Testing second-order perturbation theory for a linear rotor in an axial field

(a) A linear rotor has H = L² + V with V = −cos θ − 3 cos²θ, in units of its rotational constant. E₀ is its lowest energy. Let C be the energy through second order in P = V. First order is too high and the second-order term is negative, which suggests E₀ ≥ C. Prove or refute this.
(b) As in (a), with V = −6 cos θ − 3 cos²θ.

Bounds are rounded outwards (lower ones down, upper ones up), and in the proof C is rounded towards E₀. Gaps and percentages come from the rounded numbers as printed.

(a) The ground state has no node, so work among functions of θ alone. Here ∇²ψ = ψ″ + ψ′ cot θ, with weight sin θ. With c = cos θ ∈ [−1, 1], V = −3c² − c.

Without P = −3c² − c the state is φ = 1, at energy 0. Averaging over the normalized measure, ⟨cⁿ⁺²⟩/⟨cⁿ⟩ = (n + 1)/(n + 3) and odd moments vanish, so ⟨c²⟩ = 1/3 and ⟨c⁴⟩ = 1/5. Then the first order is ⟨−3c² − c⟩ = −1. The correction gφ solves −∇²g = 3c² + c − 1, and matching powers gives g = c²/2 + c/2. The second order is
  ⟨g(P + 1)⟩ = ⟨−3c⁴/2 − 2c³ + c/2⟩ = −3/10
so C = −1 − 3/10 = −13/10 = −1.3.

Take ψ = 1 + c + c², so that ψ′ = (−2c − 1) sin θ. Averaging over the normalized measure, ⟨cⁿ⁺²⟩/⟨cⁿ⟩ = (n + 1)/(n + 3) and odd moments vanish, so ⟨c²⟩ = 1/3, ⟨c⁴⟩ = 1/5 and ⟨c⁶⟩ = 1/7. Then
  norm = ⟨c⁴ + 2c³ + 3c² + 2c + 1⟩ = 1/5 + 1 + 1 = 11/5
  kinetic = ⟨−4c⁴ − 4c³ + 3c² + 4c + 1⟩ = −4/5 + 1 + 1 = 6/5
  potential = ⟨−3c⁶ − 7c⁵ − 11c⁴ − 9c³ − 5c² − c⟩ = −3/7 − 11/5 − 5/3 = −451/105
and E₀ ≤ (6/5 − 451/105)/(11/5) = −325/231 < −1.406. That is less than C, so the claim is false.

A valid lower bound. For real W(θ), integrating ‖ψ′ + Wψ‖² by parts gives H = A†A + U, with A = d/dθ + W and U = V + div W − W², where div W = W′ + W cot θ. As A†A ≥ 0, E₀ ≥ inf U, and a number lies under U if the difference can be written with no negative term. With W = (bc + a) sin θ, U = b²c⁴ + 2abc³ + (a² − b² + 3b − 3)c² + (−2ab + 2a − 1)c − a² − b, and inf U is largest near a = 0.573 and b = 0.757. For W = (4c/5 + 3/5) sin θ,
  div W = 12c²/5 + 6c/5 − 4/5 and W² = −16c⁴/25 − 24c³/25 + 7c²/25 + 24c/25 + 9/25
  U = 16c⁴/25 + 24c³/25 − 22c²/25 − 19c/25 − 29/25
  U + 3406/2025 = (c − 2/3)²[(c + 1)(16c/25 + 88/75) + 1/900] + 71c²/900 ≥ 0
so E₀ ≥ −3406/2025 > −1.682.

So −1.682 ≤ E₀ ≤ −1.406, a gap of 11% of the zero-point energy (2.57). Numerically (uncertified) E₀ ≈ −1.4262. On the same scale the lower bound misses it by 10%, and the upper by 0.79%. C = −1.3 lies above the numerical E₀ by 4.9% of that scale.

(b) With c = cos θ ∈ [−1, 1], V = −3c² − 6c.

Without P = −3c² − 6c the state is φ = 1, at energy 0. Averaging over the normalized measure, ⟨cⁿ⁺²⟩/⟨cⁿ⟩ = (n + 1)/(n + 3) and odd moments vanish, so ⟨c²⟩ = 1/3 and ⟨c⁴⟩ = 1/5. Then the first order is ⟨−3c² − 6c⟩ = −1. The correction gφ solves −∇²g = 3c² + 6c − 1, and matching powers gives g = c²/2 + 3c. The second order is
  ⟨g(P + 1)⟩ = ⟨−3c⁴/2 − 12c³ − 35c²/2 + 3c⟩ = −3/10 − 35/6 = −92/15
so C = −1 − 92/15 = −107/15 < −7.133.

With W = a sin θ, U = (a² − 3)c² + (2a − 6)c − a², and inf U is largest near a = 2.05. For W = (21/10) sin θ,
  div W = 21c/5 and W² = 441/100 − 441c²/100
  U = 141c²/100 − 9c/5 − 441/100
  U + 5 = 141c²/100 − 9c/5 + 59/100 = (141/100)(c − 30/47)² + 73/4700 ≥ 0
so E₀ ≥ −5. That exceeds C, so the claim is true here.

Upper bound. The mean energy of any trial state is at least E₀. Take ψ = 1 + 2c, so that ψ′ = −2 sin θ. Averaging over the normalized measure, ⟨cⁿ⁺²⟩/⟨cⁿ⟩ = (n + 1)/(n + 3) and odd moments vanish, so ⟨c²⟩ = 1/3 and ⟨c⁴⟩ = 1/5. Then
  norm = ⟨4c² + 4c + 1⟩ = 4/3 + 1 = 7/3
  kinetic = ⟨−4c² + 4⟩ = −4/3 + 4 = 8/3
  potential = ⟨−12c⁴ − 36c³ − 27c² − 6c⟩ = −12/5 − 9 = −57/5
and E₀ ≤ (8/3 − 57/5)/(7/3) = −131/35 < −3.742.

A more flexible state does better. Take ψ = 1 + 4c + 4c², so that ψ′ = (−8c − 4) sin θ. With ⟨c⁶⟩ = 1/7 as well,
  norm = ⟨16c⁴ + 32c³ + 24c² + 8c + 1⟩ = 16/5 + 8 + 1 = 61/5
  kinetic = ⟨−64c⁴ − 64c³ + 48c² + 64c + 16⟩ = −64/5 + 16 + 16 = 96/5
  potential = ⟨−48c⁶ − 192c⁵ − 264c⁴ − 168c³ − 51c² − 6c⟩ = −48/7 − 264/5 − 17 = −2683/35
and E₀ ≤ (96/5 − 2683/35)/(61/5) = −2011/427 < −4.709.

So −5.000 ≤ E₀ ≤ −4.709, a gap of 7.1% of the zero-point energy (4.11). Numerically (uncertified) E₀ ≈ −4.8870. On the same scale the lower bound misses it by 2.7%, and the upper bounds −3.742 and −4.709 by 28% and 4.3%. C ≈ −7.1333 lies below the numerical E₀ by 55% of that scale.